Moment hierarchy for the spin-1/2 Heisenberg model on an eight-coordinated hexagonal net, J = (1, 1)

Spins 1/2 sit on an infinite eight-coordinated hexagonal net. Its 3D cell has three sites (A1 to A3), and A2(0,0,−1) is A2 shifted by (0,0,−1) cells. Each cell's twelve bonds form two symmetry classes:
class 1, J₁ = 1: A1–A2(0,0,−1), A1–A2(−1,0,−1), A1–A3(0,0,1), A1–A3(−1,−1,1), A2–A3, A2–A3(0,−1,0) (making separate nets)
class 2, J₂ = 1: A1–A2, A1–A2(−1,0,0), A1–A3, A1–A3(−1,−1,0), A2–A3(0,0,1), A2–A3(0,−1,1) (making a connected net)
H = Σ J Sᵢ·Sⱼ counts each bond once, with ħ = 1. Bound the ground-state energy per site, e.

Bounds and proved ranges are rounded outwards (lower ends down, upper ends up), and a tiny safety margin can shift even round values. Gaps and percentages come from the printed numbers.

Let c₁, c₂ be the means of ⟨S·S⟩ over each class. Then e = 2c₁ + 2c₂. Squares give a first bound. Their four-spin terms cancel by S×S = iS, and an unbonded pair is given its extreme S·S.
Let S be A1's spin, and L₁ the sum over A2(0,0,−1), A2(−1,0,−1), A3(0,0,1), A3(−1,−1,1) and L₂ the sum over A2, A2(−1,0,0), A3, A3(−1,−1,0). For U = −4.1 S − 0.5 L₁ − 0.5 L₂ + iS×(L₁ + 0.9 L₂) and V = 2.1 + S·(L₁ + 0.9 L₂),
  0 ≤ U†·U + V² = 17.0175 + 14.5 S·L₁ + 13.55 S·L₂ + L₁² + 1.85 L₁·L₂ + 0.8575 L₂².
On average S·L₁ = 4c₁, S·L₂ = 4c₂, L₁² ≤ 6, L₁·L₂ ≤ 3 + 4c₂ and L₂² ≤ 5 + 4c₁, so 61.43 c₁ + 61.6 c₂ ≥ −32.855.
Multiplying by 0.03247 gives e ≥ −1.06681 + R, with the remainder R = 0.00537 c₁ − 0.00016 c₂ (rounded away from zero). Since c₁ ≥ −3/4 and c₂ ≤ 1/4, R ≥ −0.00407. So e ≥ −1.0709.

Any state bounds e from above. These repeat a unit along the given cell vectors, perhaps with commuting or disjoint gates on top, so that interval arithmetic can evaluate them on the infinite lattice.
optimized unit | repeated by | e ≤
three unentangled spins | (1,0,0) (0,1,0) (0,0,1) | −0.5 + 10⁻⁶
three spins with 12 commuting gates exp(−iθSᶻSᶻ), one a bond, in local axes | (1,0,0) (0,1,0) (0,0,1) | −0.6300
one 15-site cluster | (1,1,−2) (1,0,1) (0,1,2) | −0.5857
one 12-site cluster joined by three 4-site gates | (1,2,0) (1,0,1) (1,0,−1) | −0.6276

The matrix ⟨P†Q⟩ over any list of operators is positive semidefinite in every state. A ground state averaged over symmetries keeps its energy, so entries can be equated under translations and 12 point operations, and many vanish or coincide by spin symmetries and time reversal. Optimizing over the remaining entries, or moments, is a semidefinite program, whose dual certificate is verified in interval arithmetic. The list is centred on A1, with 1 included, and reach is the sum of an operator's sites' distances from the centre, in bonds. For example, with A1, A2(0,0,−1), A2 as sites 0 to 2, the matrix's real part, summed over components, includes
P \ Q | S₀ | S₁ | S₂ | iS₀×S₁ | iS₀×S₂
S₀ | 3/4 | c₁ | c₂ | −c₁ | −c₂
S₁ | c₁ | 3/4 | ⟨S₁·S₂⟩ | c₁ | 0
S₂ | c₂ | ⟨S₁·S₂⟩ | 3/4 | 0 | c₂
iS₀×S₁ | −c₁ | c₁ | 0 | 3/8 − (1/2)c₁ | (1/2)⟨S₁·S₂⟩
iS₀×S₂ | −c₂ | 0 | c₂ | (1/2)⟨S₁·S₂⟩ | 3/8 − (1/2)c₂

rung | operators added (how many) | moments | e ≥ | relative gap to −0.6300 | uncertified c₁, c₂ | seconds
1 | Sᵢ to reach 1 (9) | 9 | −1.6876 | 168% | −0.66, −0.19 | <0.1
2 | Sᵢ to reach 2 (39) | 46 | −1.6876 | 168% | −0.66, −0.19 | <0.1
3 | Sᵢ·Sⱼ on bonds to reach 2 (14) | 60 | −1.1615 | 84% | −0.41, −0.17 | <0.1
4 | Sᵢ×Sⱼ on bonds to reach 3 (58) | 396 | −0.8457 | 34% | −0.29, −0.13 | 0.1
5 | rank-2 SᵢSⱼ on bonds to reach 2 (14) | 396 | −0.8457 | 34% | −0.29, −0.13 | 0.1
6 | products of spins two steps apart to reach 2 (156) | 1381 | −0.8237 | 31% | −0.28, −0.13 | 2
7 | three-spin products to reach 2 (112) | 1381 | −0.8128 | 29% | −0.28, −0.12 | 2
8 | Sᵢ to reach 3 (115); Sᵢ·Sⱼ on bonds to reach 3 (58); rank-2 SᵢSⱼ on bonds to reach 3 (58); three-spin products to reach 3 (304) | 4237 | −0.7974 | 27% | −0.28, −0.12 | 35
Rank 2 is the symmetric traceless part of the tensor product, and pairs two steps apart get all three products. Three-spin products live on connected triples, as Sᵢ(Sⱼ·Sₖ) and Sᵢ·(Sⱼ×Sₖ). The levels of a four-arm star require 4c₁ ≥ −1.5, but rungs 1, 2 and 3 have −2.64, −2.64 and −1.64. Rung 4 has −1.16.

Starting from rung 7's −0.8128, each group of operators is either dropped or extended by one shell, and the extensions' gains were used to choose rung 8:
operators | e ≥ if dropped | next reach (how many) | moments | e ≥ if extended
Sᵢ | −0.8402 | 3 (115) | 2516 | −0.8057
Sᵢ·Sⱼ on bonds | −0.8128 | 3 (58) | 1726 | −0.8122
Sᵢ×Sⱼ on bonds | −0.8401 | 4 (90) | 2033 | −0.8119
rank-2 SᵢSⱼ on bonds | −0.8128 | 3 (58) | 1726 | −0.8128
products of spins two steps apart | −0.8303 | not run | – | –
three-spin products | −0.8237 | 3 (304) | 2290 | −0.8003
Of the extensions that were run, that of three-spin products gains most, 0.0125 or 6.8% of that rung's gap. Adding Sᵢ·Sⱼ on bonds gained 0.5261 at first, but none of that is lost by dropping them now.

Rung 8 raises the −1.0709 worked out above to −0.7974, with a separate certificate that isn't printed. So −0.7974 ≤ e ≤ −0.6300, which is 0.1300 to 0.2974 below the unentangled state's −0.5. Minimizing and maximizing a mean under rung 7 and e ≤ −0.6300 bounds it too.
symmetry-averaged mean | rung 8, uncertified | best trial state | proved range
c₁ | −0.280 | −0.159 | −0.349 to −0.033
c₂ | −0.118 | −0.156 | −0.282 to 0.030
S·S on A1–A1(0,0,1) (2 steps) | 0.168 | not run | ≥ −0.156
S·S on A1–A2(0,1,0) (2 steps) | 0.015 | not run | ≥ −0.213
S·S on A1–A1(0,1,0) (3 steps) | 0.125 | not run | ≥ −0.511
S·S on A1–A1(0,1,1) (3 steps) | 0.075 | not run | ≥ −0.462
S·S on A1–A2(0,0,2) (4 steps) | 0.162 | not run | not run

At other values of J₂, rung 7 and a state with commuting gates, its repeating unit and angles chosen afresh for each row, give these bounds, beside the rung's uncertified means:
J₂ | e ≥ | e ≤ | relative gap | c₁ | c₂ | S·S on A1–A1(0,0,1)
0.25 | −0.7041 | −0.5927 | 19% | −0.35 | −0.03 | 0.06
0.5 | −0.7248 | −0.5786 | 25% | −0.33 | −0.06 | 0.10
0.75 | −0.7604 | −0.5551 | 37% | −0.31 | −0.09 | 0.14
1.25 | −0.8844 | −0.7102 | 25% | −0.24 | −0.16 | 0.20
1.5 | −0.9743 | −0.7941 | 23% | −0.19 | −0.20 | 0.20
2 | −1.2005 | −0.9690 | 24% | −0.09 | −0.26 | 0.16